What an optimal T2′ certificate looks like

Example 1: germane with its Ge–H5 bond stretched to 2.20 Å, in cc-pVDZ

Germane (GeH₄, SMILES [GeH4]), with its Ge–H5 bond stretched from 1.48 to 2.20 Å. Its nuclei are fixed at these points, in Å:
Ge 0 −0.02 0
H2 0.699 −0.514 1.21
H3 0.699 −0.514 −1.21
H4 −1.398 −0.514 0
H5 0 2.18 0
We keep 8 electrons in 33 localized RHF/cc-pVDZ orbitals, and freeze 28 core electrons. Filled in Hartree–Fock: 1 = σ(Ge–H2), 2 = σ(Ge–H3), 3 = σ(Ge–H4), 4 = σ(Ge–H5). Empty: 5 = σ*(Ge–H2), 6 = σ*(Ge–H3), 7 = σ*(Ge–H4), 8 = σ*(Ge–H5). Outer (empty, and beyond the valence shells): 9–17 = s, px, py, pz, dxy, dyz, dz², dxz, dx²−y² on Ge; 18–21 = s, px, py, pz on H2; 22–25 = s, px, py, pz on H3; 26–29 = s, px, py, pz on H4; 30–33 = s, px, py, pz on H5.

H is the Hamiltonian in these orbitals, defined by its integrals rounded to doubles, and E₀ is its lowest singlet energy, in this finite basis and not the continuum. Energies are in millihartree, measured from the Hartree–Fock energy, rounded to −2077.57357 hartree. Hartree–Fock means the solution that our iterations reach, which need not be the lowest. Bounds are proved, rounding errors included, and other numbers are only computed. The bounds are rounded outwards, and the windows between them come from the printed numbers. A solve can stop short of its optimum, usually by under 0.1 millihartree, so two solves of the same program can differ slightly.

A lower bound L comes from a semidefinite program that writes H − L as a sum of squares, plus terms that vanish at this electron number and spin. The P, Q and G conditions supply the squares O†O in which O is a sum of terms a_p a_q (P), of terms a†_p a†_q (Q), or of terms a†_p a_q and a constant (G). The T2′ condition supplies (C + u)†(C + u) + (C + v)(C + v)†, whose three-body parts cancel. Here C is a sum of cubic terms a†_p a_q a_r, and u and v are sums of single annihilators. We use the doublet part of T2′, in which C has spin ½ and is a sum of terms E_pq a_r, where E_pq = a†_p↑ a_q↑ + a†_p↓ a_q↓. The dual program minimizes the energy over one- and two-electron density matrices that give the vanishing terms a zero mean and no allowed square a negative one. No real state need have these relaxed density matrices. A square's mean is a quadratic form in its coefficients, so each condition says that this form's matrix has no negative eigenvalue. To write it, we normal-order the terms with respect to Hartree–Fock, and count distinct products of spin-orbital operators as orthonormal.

An upper bound comes from a trial state, for which we try two or more choices of orbitals and starting point, suggested by a rough solve with T2′, and keep the most promising. Apart from the bound, we compute the state's second-order perturbation correction, from a random sample of its terms if there are too many to sum. After the rough solve, each solve starts near the trial state's density matrices or from an earlier solution, so a relaxed value that hardly affects the lower bound can stay too close to the trial state's.

A selected-CI trial state of about 1 million determinants in localized orbitals gives E₀ ≤ −153.0, and second-order perturbation theory would lower its energy by 0.43. P, Q and G give E₀ ≥ −176.5, so the window between the bounds is 23.5 wide. Adding T2′ gives E₀ ≥ −154.3, a window of 1.3.

Where the energy is. The pair energy of two occupied orbitals is the mean of the terms of H that move an electron from each into the empty orbitals.
pair (a selection) | in the trial state | relaxed, with P, Q and G | relaxed, with T2′ too
1,2: σ(Ge–H2), σ(Ge–H3) | −5.2 | −6.7 | −5.3
3,3: σ(Ge–H4), σ(Ge–H4) | −26.7 | −30.7 | −26.9
3,4: σ(Ge–H4), σ(Ge–H5) | −5.1 | −6.5 | −5.2
4,4: σ(Ge–H5), σ(Ge–H5) | −34.7 | −37.1 | −34.9

Where the slack is. The certificate isn't unique, since a conserved quantity such as N̂ times an annihilator can be moved between C and u and v. We move all of those out of C, which makes its coefficients traceless. A block's weight is the sum of its squared coefficients, its rank counts its orthogonal squares that weigh over 1 millihartree, and its slack is the mean of its squares in the trial state. The slacks add up to the window, apart from rounding. A spin multiplet of squares counts once in the rank, and in full in the weight. With T2′, the ranks can depend on how many squares our solver starts with, and need not be what the optimum requires. With P, Q and G alone:
block | rank | weight | slack
singlet P | 433 | 47000 | 4.04
triplet P | 371 | 110000 | 3.90
singlet Q | 5 | 650 | 1.52
triplet Q | 0 | under 1 | 0.00
singlet G | 115 | 36000 | 9.75
triplet G | 89 | 23000 | 4.15
With T2′:
block | rank | weight | slack
singlet P | 157 | 16000 | 0.03
triplet P | 142 | 19000 | 0.01
singlet Q | 0 | under 1 | 0.00
triplet Q | 0 | under 1 | 0.00
singlet G | 20 | 1500 | 0.09
triplet G | 10 | 80 | 0.00
T2′ | 37 | 62000 | 1.03

Dressed annihilators. The Hartree–Fock state is annihilated by a_s if s is empty and by a†_s if s is filled. So call a_s the leading term of s, in u if s is empty and in v if it is filled. Let Z be the Gram matrix of the T2′ squares' coefficients, shared equally between the two spins, and let W be its block on the leading terms. Column s of Z W⁻¹ defines a square τ_s with the coefficient 1 on the leading term of s and 0 on the other leading terms. With no repulsion, W could be f − μ on the empty orbitals and μ − f on the filled ones, for the Fock matrix f and a Fermi level μ. The table compares them, for the valence orbitals and one outer orbital of each type. It then gives, in thousandths, the trial state's mean of the leading term's square alone (n_s or 1 − n_s, for one spin), its mean of τ_s, and the mean of τ_s at the relaxed density matrices of P, Q and G, where a negative value is a violation. We start the solver with each W_ss near |f_ss − μ|. We stop it once the bound has settled, so a W_ss that hardly affects the bound can still be well off its optimal value.
orbital (a selection) | f_ss | W_ss | leading term alone | τ_s | τ_s, relaxed
1 σ(Ge–H2) | −572 | 282 | 21.0 | 0.22 | −7.0
2 σ(Ge–H3) | −572 | 281 | 21.0 | 0.22 | −7.0
3 σ(Ge–H4) | −572 | 281 | 21.0 | 0.21 | −7.0
4 σ(Ge–H5) | −402 | 158 | 54.9 | 0.37 | −2.3
5 σ*(Ge–H2) | 380 | 291 | 11.8 | 0.10 | −3.7
6 σ*(Ge–H3) | 380 | 291 | 11.8 | 0.09 | −3.7
7 σ*(Ge–H4) | 380 | 291 | 11.8 | 0.10 | −3.7
8 σ*(Ge–H5) | 149 | 94 | 47.0 | 0.30 | −4.4
9 outer s(Ge) | 529 | 490 | 1.1 | 0.02 | −0.1
10 outer px(Ge) | 462 | 431 | 1.6 | 0.02 | −0.1
13 outer dxy(Ge) | 808 | 706 | 2.5 | 0.03 | −1.1
18 outer s(H2) | 591 | 511 | 1.4 | 0.02 | 0.1
19 outer px(H2) | 1720 | 1494 | 1.2 | 0.01 | −0.1

Off the diagonal:
orbitals (a selection) | f_st | W_st
1,2 (occupied) | −77 | 64
3,4 (occupied) | −45 | 35
17,32 (empty) | −257 | −240
13,27 (empty) | −242 | −235
5,18 (empty) | 231 | 172
17,28 (empty) | −220 | −208

Double excitations. If the state has the amplitude t on the excitation i↑ j↓ → a↑ b↓, then to first order τ_a needs the term −t E_bj a_i and τ_i the term t E_jb a_a, in order to vanish on it. First-order perturbation theory with the diagonal of f gives t = −(ai|bj)/Δ, where Δ = f_aa + f_bb − f_ii − f_jj. The trial state's counterpart is ⟨a†_a↑ a†_b↓ a_j↓ a_i↑⟩.
i,j → a,b (a selection) | (ai|bj) | Δ | first-order t | trial state | coefficient in τ_a | in τ_i
1,1 → 5,18: σ(Ge–H2), σ(Ge–H2) → σ*(Ge–H2), outer s(H2) | 39 | 2115 | −0.018 | −0.013 | 0.014 | −0.006
1,1 → 7,7: σ(Ge–H2), σ(Ge–H2) → σ*(Ge–H4), σ*(Ge–H4) | 17 | 1904 | −0.009 | −0.012 | 0.012 | −0.014
1,1 → 19,19: σ(Ge–H2), σ(Ge–H2) → outer px(H2), outer px(H2) | 93 | 4584 | −0.020 | −0.024 | 0.028 | −0.013
1,1 → 20,20: σ(Ge–H2), σ(Ge–H2) → outer py(H2), outer py(H2) | 95 | 4472 | −0.021 | −0.025 | 0.028 | −0.015
1,2 → 6,6: σ(Ge–H2), σ(Ge–H3) → σ*(Ge–H3), σ*(Ge–H3) | −7 | 1904 | 0.004 | 0.010 | −0.010 | 0.009
1,4 → 8,8: σ(Ge–H2), σ(Ge–H5) → σ*(Ge–H5), σ*(Ge–H5) | −3 | 1272 | 0.002 | 0.012 | −0.014 | 0.012
2,2 → 6,7: σ(Ge–H3), σ(Ge–H3) → σ*(Ge–H3), σ*(Ge–H4) | 10 | 1904 | −0.005 | −0.007 | 0.009 | −0.009
2,2 → 12,12: σ(Ge–H3), σ(Ge–H3) → outer pz(Ge), outer pz(Ge) | 14 | 2068 | −0.007 | −0.008 | 0.010 | −0.008
2,2 → 16,16: σ(Ge–H3), σ(Ge–H3) → outer dxz(Ge), outer dxz(Ge) | 22 | 3122 | −0.007 | −0.008 | 0.010 | −0.008
2,2 → 25,25: σ(Ge–H3), σ(Ge–H3) → outer pz(H3), outer pz(H3) | 91 | 4896 | −0.019 | −0.023 | 0.026 | −0.012
3,3 → 7,7: σ(Ge–H4), σ(Ge–H4) → σ*(Ge–H4), σ*(Ge–H4) | 112 | 1904 | −0.059 | −0.081 | 0.077 | −0.072
3,3 → 26,26: σ(Ge–H4), σ(Ge–H4) → outer s(H4), outer s(H4) | 46 | 2326 | −0.020 | −0.023 | 0.027 | −0.017
3,3 → 26,27: σ(Ge–H4), σ(Ge–H4) → outer s(H4), outer px(H4) | −27 | 3689 | 0.007 | 0.013 | −0.014 | 0.007
3,3 → 27,27: σ(Ge–H4), σ(Ge–H4) → outer px(H4), outer px(H4) | 90 | 5052 | −0.018 | −0.022 | 0.026 | −0.011
3,4 → 7,7: σ(Ge–H4), σ(Ge–H5) → σ*(Ge–H4), σ*(Ge–H4) | −7 | 1734 | 0.004 | 0.008 | −0.010 | 0.006
4,3 → 7,8: σ(Ge–H5), σ(Ge–H4) → σ*(Ge–H4), σ*(Ge–H5) | 6 | 1503 | −0.004 | −0.008 | 0.007 | −0.008
4,4 → 7,8: σ(Ge–H5), σ(Ge–H5) → σ*(Ge–H4), σ*(Ge–H5) | 11 | 1333 | −0.008 | −0.019 | 0.016 | −0.024
4,4 → 8,8: σ(Ge–H5), σ(Ge–H5) → σ*(Ge–H5), σ*(Ge–H5) | 119 | 1102 | −0.108 | −0.190 | 0.199 | −0.184
4,4 → 30,30: σ(Ge–H5), σ(Ge–H5) → outer s(H5), outer s(H5) | 54 | 2178 | −0.025 | −0.020 | 0.031 | −0.014
4,4 → 32,32: σ(Ge–H5), σ(Ge–H5) → outer py(H5), outer py(H5) | 77 | 4252 | −0.018 | −0.018 | 0.026 | −0.007

Other terms. These are the largest coefficients of E_pq a_r in some of the τ_s. Before each we give the integral (sr|pq), to which its product with a†_s contributes.

τ_14, led by outer dyz(Ge):
p,q,r | (sr|pq) | coefficient
2,2,4: σ(Ge–H3), σ(Ge–H3), σ(Ge–H5) | −21 | −0.02
1,1,4: σ(Ge–H2), σ(Ge–H2), σ(Ge–H5) | 21 | 0.02
24,24,8: outer py(H3), outer py(H3), σ*(Ge–H5) | −36 | −0.02
20,20,8: outer py(H2), outer py(H2), σ*(Ge–H5) | 36 | 0.02
19,19,8: outer px(H2), outer px(H2), σ*(Ge–H5) | 35 | 0.02
23,23,8: outer px(H3), outer px(H3), σ*(Ge–H5) | −35 | −0.02
14,8,8: outer dyz(Ge), σ*(Ge–H5), σ*(Ge–H5) | 30 | 0.02
1,1,8: σ(Ge–H2), σ(Ge–H2), σ*(Ge–H5) | 36 | 0.02

τ_15, led by outer dz²(Ge):
p,q,r | (sr|pq) | coefficient
2,2,1: σ(Ge–H3), σ(Ge–H3), σ(Ge–H2) | −14 | −0.02
1,1,2: σ(Ge–H2), σ(Ge–H2), σ(Ge–H3) | −14 | −0.02
24,24,1: outer py(H3), outer py(H3), σ(Ge–H2) | −14 | −0.02
20,20,2: outer py(H2), outer py(H2), σ(Ge–H3) | −14 | −0.02
31,31,8: outer px(H5), outer px(H5), σ*(Ge–H5) | −46 | −0.02
23,23,1: outer px(H3), outer px(H3), σ(Ge–H2) | −15 | −0.02
19,19,2: outer px(H2), outer px(H2), σ(Ge–H3) | −15 | −0.02
20,20,6: outer py(H2), outer py(H2), σ*(Ge–H3) | −39 | −0.02

τ_17, led by outer dx²−y²(Ge):
p,q,r | (sr|pq) | coefficient
32,32,8: outer py(H5), outer py(H5), σ*(Ge–H5) | −81 | −0.03
33,33,8: outer pz(H5), outer pz(H5), σ*(Ge–H5) | −79 | −0.03
30,30,8: outer s(H5), outer s(H5), σ*(Ge–H5) | −53 | −0.03
4,4,8: σ(Ge–H5), σ(Ge–H5), σ*(Ge–H5) | −62 | −0.02
28,3,26: outer py(H4), σ(Ge–H4), outer s(H4) | 5 | 0.02
31,31,8: outer px(H5), outer px(H5), σ*(Ge–H5) | −78 | −0.02
4,4,4: σ(Ge–H5), σ(Ge–H5), σ(Ge–H5) | −29 | −0.02
3,3,3: σ(Ge–H4), σ(Ge–H4), σ(Ge–H4) | 15 | 0.02

How the squares rebuild H. The term a†_s↑ a†_p↓ a_q↓ a_r↑ has the coefficient (sr|pq) in H. The T2′ squares supply it through products of a cubic term with a single operator from u or v, which can carry any of the four indices, and through products of two cubic terms. Up to rounding, the parts in each row add up to the integral.
integral (a selection) | value | single s | single r | single p | single q | two cubic terms | P | Q and G
(3,7|3,7) | 112 | 20 | 27 | 20 | 27 | 8 | 9 | 2
(4,8|4,8) | 119 | 29 | 19 | 29 | 19 | 14 | 6 | 3
(4,8|30,8) | −70 | −21 | −6 | −15 | −6 | −5 | −18 | 1
(4,33|8,33) | −66 | −4 | −31 | 0 | −32 | −1 | 1 | 0
(6,25|6,25) | 64 | 1 | 28 | 1 | 28 | −1 | 7 | −1
(7,27|7,27) | 67 | 1 | 29 | 1 | 29 | −1 | 8 | −1

Example 2: germane with its Ge–H2, Ge–H3, Ge–H4 and Ge–H5 bonds stretched to 2.65 Å, in 6-31G

The definitions and methods carry over from above, with every symbol now referring to this example.

Germane (GeH₄, SMILES [GeH4]), with its Ge–H2, Ge–H3, Ge–H4 and Ge–H5 bonds stretched from 1.48 to 2.65 Å. Its nuclei are fixed at these points, in Å:
Ge 0 0 0
H2 1.53 1.53 −1.53
H3 −1.53 1.53 1.53
H4 −1.53 −1.53 −1.53
H5 1.53 −1.53 1.53
We keep 8 electrons in 21 localized RHF/6-31G orbitals, and freeze 28 core electrons. Filled in Hartree–Fock: 1 = s(Ge), 2 = σ(Ge–H2), 3 = σ(H3–Ge–H5), 4 = σ(Ge–H4). Empty: 5 = σ*(Ge–H2), 6 = σ*(Ge–H3), 7 = σ*(Ge–H4), 8 = σ*(Ge–H5). Outer (empty, and beyond the valence shells): 9–17 = s, px, py, pz, dxy, dyz, dz², dxz, dx²−y² on Ge; 18 = s on H2; 19 = s on H3; 20 = s on H4; 21 = s on H5.

Energies are in millihartree, measured from the Hartree–Fock energy, rounded to −2076.84581 hartree.

A selected-CI trial state of about 500,000 determinants in natural orbitals gives E₀ ≤ −247.1, and second-order perturbation theory would lower its energy by 0.08. P, Q and G give E₀ ≥ −279.8, so the window between the bounds is 32.7 wide. Adding T2′ gives E₀ ≥ −251.1, a window of 4.0.

Where the energy is.
pair (a selection) | in the trial state | relaxed, with P, Q and G | relaxed, with T2′ too
1,1: s(Ge), s(Ge) | −11.4 | −21.1 | −12.1
1,2: s(Ge), σ(Ge–H2) | −5.0 | −8.2 | −5.3
1,3: s(Ge), σ(H3–Ge–H5) | −6.2 | −9.4 | −6.4
2,2: σ(Ge–H2), σ(Ge–H2) | −36.8 | −39.8 | −36.2
2,3: σ(Ge–H2), σ(H3–Ge–H5) | −14.5 | −15.7 | −14.3
2,4: σ(Ge–H2), σ(Ge–H4) | −7.6 | −9.2 | −7.7
3,3: σ(H3–Ge–H5), σ(H3–Ge–H5) | −32.9 | −36.0 | −32.4

Where the slack is. With P, Q and G alone:
block | rank | weight | slack
singlet P | 154 | 34000 | 6.60
triplet P | 124 | 63000 | 2.54
singlet Q | 9 | 940 | 5.95
triplet Q | 0 | under 1 | 0.00
singlet G | 67 | 20000 | 11.69
triplet G | 47 | 18000 | 5.89
With T2′:
block | rank | weight | slack
singlet P | 80 | 15000 | 0.14
triplet P | 63 | 23000 | 0.05
singlet Q | 5 | 720 | 0.53
triplet Q | 0 | under 1 | 0.00
singlet G | 11 | 1800 | 0.05
triplet G | 8 | 320 | 0.00
T2′ | 25 | 41000 | 3.16

Dressed annihilators. Here W is nearly singular, so in forming the τ_s we don't count the leading terms of 2, 3 and 4.
orbital (a selection) | f_ss | W_ss | leading term alone | τ_s | τ_s, relaxed
1 s(Ge) | −624 | 133 | 30.4 | 1.61 | −30.6
2 σ(Ge–H2) | −349 | 14 | 192.4 | – | –
3 σ(H3–Ge–H5) | −349 | 13 | 192.5 | – | –
4 σ(Ge–H4) | −349 | 14 | 192.6 | – | –
5 σ*(Ge–H2) | 18 | 71 | 148.2 | 3.02 | −42.3
6 σ*(Ge–H3) | 18 | 71 | 148.2 | 3.01 | −42.4
7 σ*(Ge–H4) | 18 | 71 | 148.2 | 3.00 | −42.0
8 σ*(Ge–H5) | 18 | 71 | 148.2 | 3.03 | −42.7
9 outer s(Ge) | 296 | 258 | 2.1 | 0.19 | 0.3
10 outer px(Ge) | 304 | 316 | 2.4 | 0.14 | −1.0
13 outer dxy(Ge) | 3158 | 2582 | 0.1 | 0.00 | 0.0
18 outer s(H2) | 1042 | 747 | 1.3 | 0.05 | −0.3

Off the diagonal:
orbitals (a selection) | f_st | W_st
6,19 (empty) | 168 | 77
9,18 (empty) | −38 | −45
13,18 (empty) | −37 | −28
6,7 (empty) | −34 | −11

Double excitations.
i,j → a,b (a selection) | (ai|bj) | Δ | first-order t | trial state | coefficient in τ_a | in τ_i
1,1 → 7,7: s(Ge), s(Ge) → σ*(Ge–H4), σ*(Ge–H4) | 43 | 1284 | −0.033 | −0.033 | 0.023 | −0.036
1,1 → 8,8: s(Ge), s(Ge) → σ*(Ge–H5), σ*(Ge–H5) | 45 | 1284 | −0.035 | −0.036 | 0.026 | −0.037
1,1 → 9,9: s(Ge), s(Ge) → outer s(Ge), outer s(Ge) | 24 | 1840 | −0.013 | −0.016 | 0.002 | −0.016
2,2 → 5,5: σ(Ge–H2), σ(Ge–H2) → σ*(Ge–H2), σ*(Ge–H2) | 120 | 734 | −0.163 | −0.257 | 0.346 | –
2,4 → 5,5: σ(Ge–H2), σ(Ge–H4) → σ*(Ge–H2), σ*(Ge–H2) | −19 | 734 | 0.026 | 0.043 | −0.055 | –
3,1 → 8,8: σ(H3–Ge–H5), s(Ge) → σ*(Ge–H5), σ*(Ge–H5) | −18 | 1009 | 0.018 | 0.031 | −0.040 | –
3,3 → 6,6: σ(H3–Ge–H5), σ(H3–Ge–H5) → σ*(Ge–H3), σ*(Ge–H3) | 83 | 734 | −0.113 | −0.175 | 0.242 | –
3,3 → 6,8: σ(H3–Ge–H5), σ(H3–Ge–H5) → σ*(Ge–H3), σ*(Ge–H5) | 10 | 734 | −0.014 | −0.045 | 0.041 | –
3,3 → 7,8: σ(H3–Ge–H5), σ(H3–Ge–H5) → σ*(Ge–H4), σ*(Ge–H5) | 11 | 734 | −0.015 | −0.026 | 0.044 | –
4,1 → 7,7: σ(Ge–H4), s(Ge) → σ*(Ge–H4), σ*(Ge–H4) | 17 | 1009 | −0.017 | −0.024 | 0.029 | –
4,2 → 8,8: σ(Ge–H4), σ(Ge–H2) → σ*(Ge–H5), σ*(Ge–H5) | 19 | 734 | −0.026 | −0.043 | 0.055 | –
4,3 → 6,6: σ(Ge–H4), σ(H3–Ge–H5) → σ*(Ge–H3), σ*(Ge–H3) | −38 | 734 | 0.052 | 0.087 | −0.111 | –
4,4 → 7,5: σ(Ge–H4), σ(Ge–H4) → σ*(Ge–H4), σ*(Ge–H2) | 14 | 734 | −0.019 | −0.037 | 0.040 | –
4,4 → 7,8: σ(Ge–H4), σ(Ge–H4) → σ*(Ge–H4), σ*(Ge–H5) | 12 | 734 | −0.016 | −0.040 | 0.037 | –

Other terms.

τ_7, led by σ*(Ge–H4):
p,q,r | (sr|pq) | coefficient
20,20,4: outer s(H4), outer s(H4), σ(Ge–H4) | −188 | −0.42
20,20,7: outer s(H4), outer s(H4), σ*(Ge–H4) | 407 | 0.41
7,7,4: σ*(Ge–H4), σ*(Ge–H4), σ(Ge–H4) | −68 | −0.36
7,4,4: σ*(Ge–H4), σ(Ge–H4), σ(Ge–H4) | 120 | 0.34
7,4,7: σ*(Ge–H4), σ(Ge–H4), σ*(Ge–H4) | −68 | −0.34
20,7,7: outer s(H4), σ*(Ge–H4), σ*(Ge–H4) | 90 | 0.33
4,4,4: σ(Ge–H4), σ(Ge–H4), σ(Ge–H4) | −73 | −0.29
20,4,20: outer s(H4), σ(Ge–H4), outer s(H4) | −69 | −0.25

τ_13, led by outer dxy(Ge):
p,q,r | (sr|pq) | coefficient
13,9,9: outer dxy(Ge), outer s(Ge), outer s(Ge) | 11 | −0.02
15,1,13: outer dz²(Ge), s(Ge), outer dxy(Ge) | −24 | −0.01
13,1,15: outer dxy(Ge), s(Ge), outer dz²(Ge) | −24 | −0.01
16,1,14: outer dxz(Ge), s(Ge), outer dyz(Ge) | 21 | 0.01
13,12,12: outer dxy(Ge), outer pz(Ge), outer pz(Ge) | 3 | −0.01
9,1,13: outer s(Ge), s(Ge), outer dxy(Ge) | −108 | −0.01
14,1,16: outer dyz(Ge), s(Ge), outer dxz(Ge) | 21 | 0.01
13,11,11: outer dxy(Ge), outer py(Ge), outer py(Ge) | 18 | −0.01

τ_17, led by outer dx²−y²(Ge):
p,q,r | (sr|pq) | coefficient
15,1,17: outer dz²(Ge), s(Ge), outer dx²−y²(Ge) | −24 | −0.02
17,1,15: outer dx²−y²(Ge), s(Ge), outer dz²(Ge) | −24 | −0.02
17,9,9: outer dx²−y²(Ge), outer s(Ge), outer s(Ge) | 11 | −0.02
17,12,12: outer dx²−y²(Ge), outer pz(Ge), outer pz(Ge) | 3 | −0.01
14,1,14: outer dyz(Ge), s(Ge), outer dyz(Ge) | −21 | −0.01
16,1,16: outer dxz(Ge), s(Ge), outer dxz(Ge) | 21 | 0.01
9,1,17: outer s(Ge), s(Ge), outer dx²−y²(Ge) | −108 | −0.01
17,10,10: outer dx²−y²(Ge), outer px(Ge), outer px(Ge) | 18 | −0.01

τ_19, led by outer s(H3):
p,q,r | (sr|pq) | coefficient
19,6,19: outer s(H3), σ*(Ge–H3), outer s(H3) | 181 | 0.06
19,19,6: outer s(H3), outer s(H3), σ*(Ge–H3) | 181 | 0.04
6,3,19: σ*(Ge–H3), σ(H3–Ge–H5), outer s(H3) | −156 | −0.02
19,3,6: outer s(H3), σ(H3–Ge–H5), σ*(Ge–H3) | −56 | −0.02
9,1,13: outer s(Ge), s(Ge), outer dxy(Ge) | 0 | −0.02
9,1,16: outer s(Ge), s(Ge), outer dxz(Ge) | 0 | −0.02
9,1,14: outer s(Ge), s(Ge), outer dyz(Ge) | 0 | 0.02
19,3,19: outer s(H3), σ(H3–Ge–H5), outer s(H3) | −83 | −0.02

How the squares rebuild H.
integral (a selection) | value | single s | single r | single p | single q | two cubic terms | P | Q and G
(1,3|1,3) | 41 | −3 | −1 | −3 | −1 | 6 | 0 | 43
(1,4|1,4) | 35 | −4 | −1 | −4 | −1 | 5 | 0 | 40
(1,4|7,4) | −28 | −3 | 0 | −5 | 0 | −15 | −1 | −5
(3,4|3,6) | 35 | 2 | 2 | 2 | 7 | 8 | 1 | 12
(3,6|3,6) | 83 | 2 | 17 | 2 | 17 | 18 | 5 | 23
(4,7|4,7) | 120 | 3 | 25 | 3 | 25 | 25 | 8 | 31
(4,7|20,7) | −83 | −11 | −6 | −7 | 0 | −14 | −43 | −1
(4,20|7,20) | −69 | 0 | −27 | 0 | −26 | −5 | −11 | 0
(6,19|6,19) | 102 | 1 | 33 | 1 | 33 | 10 | 25 | 0
(15,17|15,17) | 40 | −16 | −16 | −16 | −16 | −5 | 108 | 0